Casimir bounds for Fe₇Mo as a sulfide-bridged trigonal prism with both ends capped

Sites 1, 2, 3, 4 are Fe³⁺ (s = 5/2); sites 5, 6, 7 are Fe²⁺ (s = 2); site 8 is Mo³⁺ (s = 3/2). H = Σ J Sᵢ·Sⱼ over 15 bonds (model values, cm⁻¹):
J = 300 on 1–2, 1–3, 1–4, 2–3, 2–4, 3–4
J = 200 on 5–8, 6–8, 7–8
J = 100 on 2–5, 3–6, 4–7, 5–6, 5–7, 6–7
Bound E₀, the lowest of its 648,000 energies, by splitting H into solvable pieces.

Bounds, including those in the coupled state's steps, are rounded outwards (lower ones down, upper ones up). Gaps, the slack and its shares come from the printed numbers.

If H is a sum of pieces, E₀ is at least the sum of their lowest eigenvalues. S(A) sums the spins on the sites A, so S(A)² = Σ s(s+1) + 2Σ Sᵢ·Sⱼ. Two such spins of sizes a and b, coupled to c (written a ⊗ b → c), have S(A)·S(B) = [c(c+1) − a(a+1) − b(b+1)]/2. Images are under the 6 symmetries generated by (3 4)(6 7) and (2 3)(5 6).

Minimizing each bond, E₀ ≥ −6×300×(5/2)×(5/2 + 1) − 3×100×2×(5/2 + 1) − 3×100×2×(2 + 1) − 3×200×(3/2)×(2 + 1) = −22350. That would need S₂·S(1,3,4,5) = −3×8.75 − 7 = −33.25, below its minimum −26.25.

A star is a site with some of its neighbours. A linear program shares the couplings among stars:
  100 S₂·S(1,3,4,5) ≥ −100×(5/2)×(19/2 + 1) = −2625; likewise S₃·S(1,2,4,6) and S₄·S(1,2,3,7)
  150 S₁·S(2,3,4) ≥ −150×(5/2)×(15/2 + 1) = −3187.5
  50 S₂·S(1,3,4) ≥ −50×(5/2)×(15/2 + 1) = −1062.5; likewise S₃·S(1,2,4) and S₄·S(1,2,3)
  50 S₅·S(6,7,8) ≥ −50×2×(11/2 + 1) = −650; likewise S₆·S(5,7,8) and S₇·S(5,6,8)
  150 S₈·S(5,6,7) ≥ −150×(3/2)×(6 + 1) = −1575
Pairs in several pieces get their full J: 150 + 100 + 50 = 300 on 1–2; 2×100 + 2×50 = 300 on 2–3; 2×50 = 100 on 5–6; 150 + 50 = 200 on 5–8 (and pairs equivalent by symmetry). So E₀ ≥ −3×2625 − 3187.5 − 3×1062.5 − 3×650 − 1575 = −17775. No weights do better: ⟨Sᵢ·Sⱼ⟩ = −85/12 on 1–2, 1–3, 1–4, 2–3, 2–4, 3–4; −5 on 2–5, 3–6, 4–7; −4.75 on 5–6, 5–7, 6–7; −3.5 on 5–8, 6–8, 7–8 obeys all such inequalities at this energy. But it makes S(1,2,3,4)² = 35 + 2×(−6×85/12) = −50, below its minimum 0.

Adding triangles and tetrahedra:
  150 S(1,2,3,4)² ≥ 0
  50 S(5,6,7,8)² ≥ 50×(1/2)×(3/2) = 37.5
  100 S₅·S(2,8) ≥ −100×2×(4 + 1) = −1000; likewise S₆·S(3,8) and S₇·S(4,8)
Pairs in several pieces get their full J: 2×100 = 200 on 5–8 (and pairs equivalent by symmetry). Subtract the squares' s(s+1) terms, 600×8.75 + 150×6 + 50×3.75 = 6337.5. So E₀ ≥ 37.5 − 3×1000 − 6337.5 = −9300. Bicliques such as S(1,2)·S(3,4) gain nothing.

S(A)², S(B)² and S(A)·S(B) commute, so mixed pieces are solvable too, bonded or not:
  100 S₂·S(1,3,4,5) + 28 S(1,3,4,5)² is least at 5/2 ⊗ 7/2 → 1: 100×(−11.25) + 28×15.75 = −684 [3 images]
  −56 S₅·S(1,3,4) + 22 S(1,3,4)² is least at 2 ⊗ 5/2 → 9/2: −56×5 + 22×8.75 = −87.5 [3 images]
  200 S₈·S(5,6,7) + 50 S(5,6,7)² is least at 3/2 ⊗ 3 → 3/2: 200×(−6) + 50×12 = −600
Pairs in several pieces get their full J: 100 + 2×56 + 2×44 = 300 on 1–2; 56 − 56 = 0 on 1–5, 2–6; 2×100 + 56 + 44 = 300 on 2–3 (and pairs equivalent by symmetry). Subtract the squares' s(s+1) terms, 450×8.75 + 234×6 = 5341.5. So E₀ ≥ −3×684 − 3×87.5 − 600 − 5341.5 = −8256.

Any state's mean energy bounds E₀ from above. A collinear state with 3, 4, 5, 8 down frustrates 1–2, 3–4, 5–8, 6–7 and gives −4×1875 − 2×600 − 3×500 − 2×400 + 400 + 600 + 2×1875 = −6250. In a coupled state Sᵢ acts as gᵢS(A) (projection theorem), with g = 1 at first. Joining A to B adds the energy K times the product S(A)·S(B), where K = Σ J gᵢgⱼ over the bonds between them:
  Align S(2,4) to 5: g = 1/2, inner bonds 300×6.25 = 1875.
  Align S(5,7) to 4: g = 1/2, inner bonds 100×4 = 400.
  S(5,7) with S₈, 4 ⊗ 3/2 → 5/2: product (8.75 − 20 − 3.75)/2 = −7.5, K = 2×200×(1/2) = 200, energy −1500; g scales by (20 − 7.5)/8.75 = 10/7 and −3/7.
  S₃ with S(5,7,8), 5/2 ⊗ 5/2 → 5: product (30 − 8.75 − 8.75)/2 = 6.25, K = 0, energy 0; g scales by 1/2 and 1/2.
  S(3,5,7,8) with S₆, 5 ⊗ 2 → 3: product (12 − 30 − 6)/2 = −12, K = 100×(1/2) + 2×100×(5/14) + 200×(−3/14) = 550/7, energy −6600/7; g scales by (30 − 12)/12 = 3/2 and −1/2.
  S₁ with S(3,5,6,7,8), 5/2 ⊗ 3 → 11/2: product (35.75 − 8.75 − 12)/2 = 7.5, K = 300×(3/4) = 225, energy 1687.5; g scales by (8.75 + 7.5)/35.75 = 5/11 and 6/11.
  S(1,3,5,6,7,8) with S(2,4), 11/2 ⊗ 5 → 1/2: product (0.75 − 35.75 − 30)/2 = −32.5, K = 2×300×(5/11)×(1/2) + 2×300×(9/22)×(1/2) + 2×100×(45/154)×(1/2) = 22200/77, energy < −9370.1.
So E₀ ≤ 1875 + 400 − 1500 − 6600/7 + 1687.5 − 9370.1 < −7850.4, with S = 1/2.

method | certified E₀ | relative gap to −8023.1
15 bonds | ≥ −22350.0 | 179%
+ 74 stars | ≥ −17775.0 | 122%
+ 10 triangles and tetrahedra | ≥ −9300.0 | 16%
+ 9 bicliques | ≥ −9300.0 | 16%
7 pieces as above | ≥ −8256.0 | 2.9%
best mixed pieces found (0.5 s) | ≥ −8250.1 | 2.8%
SDP, ⟨O†O⟩ ≥ 0 for O linear in the spins (9 moments, <0.1 s) | ≥ −9043.0 | 13%
SDP, O quadratic (100 moments, 0.2 s) | ≥ −8153.1 | 1.6%
collinear | ≤ −6250.0 | 22%
coupled | ≤ −7850.4 | 2.2%
matrix-product state (70 multiplets kept, S = 1/2, 3 s) | ≤ −8023.1 | 0

Uncertified ⟨Sᵢ·Sⱼ⟩, averaged over images, in the matrix-product state (coupled state in brackets): −3.01 (−3.05) on 1–2, −2.46 (−2.35) on 2–3, −5.57 (−5.17) on 2–5, −1.56 (−1.52) on 5–6, −1.60 (−1.64) on 5–8. The last split's slack, −8023.1 + 8256 = 232.9, divides among its pieces by how far their means in that state (from unrounded correlations) exceed their minima:
piece | mean | minimum | share with images
100 S₂·S(1,3,4,5) + 28 S(1,3,4,5)² | −655.5 | −684 | 37%
−56 S₅·S(1,3,4) + 22 S(1,3,4)² | −62.3 | −87.5 | 32%
200 S₈·S(5,6,7) + 50 S(5,6,7)² | −528 | −600 | 31%